Making a bootstrap see the offset charge of a loop of three Josephson junctions

Superconducting islands 1 and 2 and the ground, 0, are joined by the junctions 1–0 (two pairs at a time), 1–2 (area 0.5) and 2–0 (area 2). A junction of the default area, 1, has capacitance C and Josephson energy 2, in units of e²/2C. A further capacitance 2C joins 2–0. H = 4(n − g)ᵀc⁻¹(n − g) + V, where c is the capacitance matrix in units of C, nⱼ = −i ∂/∂φⱼ counts Cooper pairs, with no cut-off, the offset charges are g = (0.5, 0.5), and
  V = −4 cos φ₂ − 2 cos 2φ₁ − cos(φ₁ − φ₂).
Bound the ground energy E₀.

Bounds, including those on the charging energy, ε and the shift, are rounded outwards (lower ones down, upper ones up). Gaps and percentages come from the printed numbers.

Here c = [1.5, −0.5; −0.5, 4.5], so the charging energy at g = 0 is (36n₁² + 8n₁n₂ + 12n₂²)/13. With the offsets it is (36n₁² + 8n₁n₂ + 12n₂² − 40n₁ − 16n₂ + 14)/13. With uⱼ = exp(iφⱼ), n − g has the same commutators as n, so squares alone can't prove more than the ground energy at g = 0. But charges are integers, which makes each of these products P nonnegative:
  n₁(n₁ − 1), n₂(n₂ − 1), (n₁ + n₂ − 1)(n₁ + n₂ − 2), (n₁ − n₂)(n₁ − n₂ − 1)

Subtracting
  0.6n₁(n₁ − 1)
leaves the charging energy (141n₁² + 40n₁n₂ + 60n₂² − 161n₁ − 80n₂ + 70)/65, which is at least 0.15 for all real n. Its offset can only raise the energy, so E₀ ≥ 0.15 + min ε, where ε is the local energy of any exp F under (141n₁² + 40n₁n₂ + 60n₂²)/65 + V. Take
  F = 1.3 cos φ₂ + 0.2 cos 2φ₁ + 0.2 cos(φ₁ − φ₂)
  ∂₁F = −0.4 sin 2φ₁ − 0.2 sin(φ₁ − φ₂)
  ∂₂F = −1.3 sin φ₂ + 0.2 sin(φ₁ − φ₂)
  ε = (−3260 − 520 cos φ₁ − 9100 cos φ₂ − 860 cos 2φ₁ − 484 cos(φ₁ + φ₂) − 1640 cos(φ₁ − φ₂) + 2535 cos 2φ₂ + 520 cos(2φ₁ + φ₂) − 520 cos(2φ₁ − φ₂) + 520 cos(φ₁ − 2φ₂) + 564 cos 4φ₁ + 484 cos(3φ₁ − φ₂) + 161 cos(2φ₁ − 2φ₂))/3250
A sum of squares proves ε ≥ −3.89, so E₀ ≥ −3.74. On the charge states (0, 0), (0, 1), (1, −1), (1, 0), (1, 1),
  H = [14/13, −2, −0.5, 0, 0; −2, 10/13, 0, −0.5, 0; −0.5, 0, 30/13, −2, 0; 0, −0.5, −2, 10/13, −2; 0, 0, 0, −2, 14/13],
and the vector (0.44, 0.52, 0.53, 1, 0.67) gives E₀ ≤ −1.8.

Level L imposes ⟨O†O⟩ ≥ 0 on products of up to L of V's exponentials, or up to L − 1 and one charge, and ⟨O†PO⟩ ≥ 0 on products of up to L − 1. The duals are checked exactly. The gap is the distance to the best upper bound, relative to the shift E₀(g) − E₀(0) ≈ 0.231.

L | free moments | lower bound without P | with P | gap | seconds
1 | 23 | −3.73 | −3.70 | 3.5 | 0.02
2 | 138 | −3.1258 | −2.9511 | 0.29 | 0.5

A trial state with all |nⱼ| ≤ 15 gives E₀ ≤ −2.885. At g = 0, the last bound without P and a similar trial state put E₀(0) in [−3.1258, −3.1164], so the shift lies in [0.1653, 0.2408]. At level 2 the heaviest term with P is about 1.3 O†PO, with P = n₁(n₁ − 1) and O ≈ 1 − 0.2u₁u₂⁻¹ − 0.2u₁⁻¹u₂, rounded to tenths and without any smaller terms.

kept at level 2 (selected cases) | lower bound | part of the full gain
no P | −3.1258 | 0%
only ⟨P⟩ ≥ 0 | −3.1032 | 12.9%
only single islands' P | −2.9511 | 100%
only P = n₁(n₁ − 1) | −2.9511 | 100%
only P = n₂(n₂ − 1) | −3.1258 | 0%
only P = (n₁ + n₂ − 1)(n₁ + n₂ − 2) | −3.1258 | 0%
everything | −2.9511 | 100%

The last optimum without P has ⟨n⟩ = g, and its least ⟨P⟩ is ⟨n₁(n₁ − 1)⟩ = −0.082, which no integer charge allows.

As the first offset varies, with the products P shifted to follow it:

g₁ | E₀, from level 2 and a trial state
0 | [−3.1258, −3.1162]
0.1 | [−3.114, −3.099]
0.2 | [−3.072, −3.051]
0.3 | [−3.014, −2.982]
0.4 | [−2.966, −2.915]